Delsarte–Yudin bounds for 17 particles on the sphere S⁴ with the flat-topped repulsion exp(−r⁸)

N = 17 classical particles lie on the unit sphere in ℝ⁵, and r is the chord between two. The energy E sums exp(−r⁸) over all 136 pairs, and E₀ is its minimum. Particles may coincide.

Bounds are rounded outwards (lower ones down, upper ones up). Gaps and the slack on the trial come from the printed bounds, and shares of the slack are rounded so that they add up.

Write exp(−r⁸) as f(t), with t = x·y = 1 − r²/2. The zonal polynomials of S⁴ are P₁ = t, P₂ = (5t² − 1)/4, P₃ = (7t³ − 3t)/4, P₄ = (21t⁴ − 14t² + 1)/8, P₅ = (33t⁵ − 30t³ + 5t)/8, … By the addition theorem, each structure factor S_k = 1 + (2/17) Σ_pairs P_k(t) is a sum of squares. For h = Σ c_k P_k,
E = 144.5 c₀ − 8.5 h(1) + Σ_pairs (f − h) + 8.5 Σ_(k≥1) c_k S_k,
so E₀ ≥ 144.5 c₀ − 8.5 h(1) if h ≤ f and c₁, c₂, … ≥ 0. Numerically f = 0.137 + 0.459 P₁ + 0.641 P₂ + 0.384 P₃ − 0.166 P₄ − 0.518 P₅ − 0.367 P₆ + … The negative P₄ term rules out h = f.

Linear programs find h, and interval arithmetic proves h ≤ f. The dual optimum (uncertified) gives a particle w partners at each contact point t, and its first negative S_k shows the least degree worth trying next. Up to degree 1 nothing beats h = 0 noticeably.
degree | t (w) with w ≥ 0.01 | f(t) | lower bound | next S_k ≤ −0.002 (k ≤ 20) | seconds
2 | −1 (2.3), 0.093 (13.7) | <10⁻¹², 2×10⁻⁵ | 0.002 | S₃ = −2.2 | 0.05
3 | −0.582 (5.6), 0.219 (10.4) | <10⁻¹², 0.003 | 0.226 | S₇ = −0.093 | 0.09
7 | −0.617 (3.9), −0.473 (1.8), 0.221 (10.3) | <10⁻¹², <10⁻¹², 0.003 | 0.244 | – | 0.1

The best of 300 descents has, numerically, 3 kinds of site (8 + 8 + 1). Its pairs lie at t = −0.811 (×4), −0.566 (×32), −0.504 (×4), −0.498 (×8), 0.095 (×24), 0.248 (×24), 0.259 (×32), 0.308 (×8), where f = <10⁻¹², <10⁻¹², <10⁻¹², <10⁻¹², 2.137×10⁻⁵, 0.006025, 0.008107, 0.02524 (at the unrounded t). Its S_k start 0.016, 0.011, 0.040, 0.66, 2.3, 1.2. Its verified energy gives 0.244 ≤ E₀ ≤ 0.607. Relative to the upper bound, the gap is 100% at degree 2, 63% at 3 and 60% at 7.

A short certificate is exactly
h = 0.0149 + 0.062 P₁ + 0.088 P₂ + 0.064 P₃,
with h ≤ f proved on 12 subintervals. It has h(1) = 0.2289 against f(1) = 1, so E₀ ≥ 0.207. Its slack on the trial is 0.400. From unrounded values, the S_k supply 9.6% of that, including S₁ (2.2%) and S₃ (5.4%). The table shares out the rest, assigning the trial's pairs to the nearest local minimum of f − h.
t | P₁, P₂, P₃ | f | h | pairs | share of slack
−0.583 | −0.583, 0.175, 0.09 | <10⁻¹² | −0.0001 | 48 | 8.4%
0.218 | 0.218, −0.191, −0.145 | 0.0025 | 0.0023 | 88 | 82.0%
1 | 1, 1, 1 | 1.0000 | 0.2289 | 0 | 0%

The same h gives E₀ ≥ 0.00745N² − 0.11445N for every N.
N | lower | trial's sites × occupancy | upper
15 | −0.041 | 15×1 | 0.095
16 | 0.07 | 1×2 + 14×1 | 1.11
17 | 0.207 | 17×1 | 0.607
18 | 0.35 | 1×2 + 16×1 | 1.65
19 | 0.51 | 1×2 + 17×1 | 2.01
A negative bound says less than E₀ ≥ 0, which holds as f ≥ 0.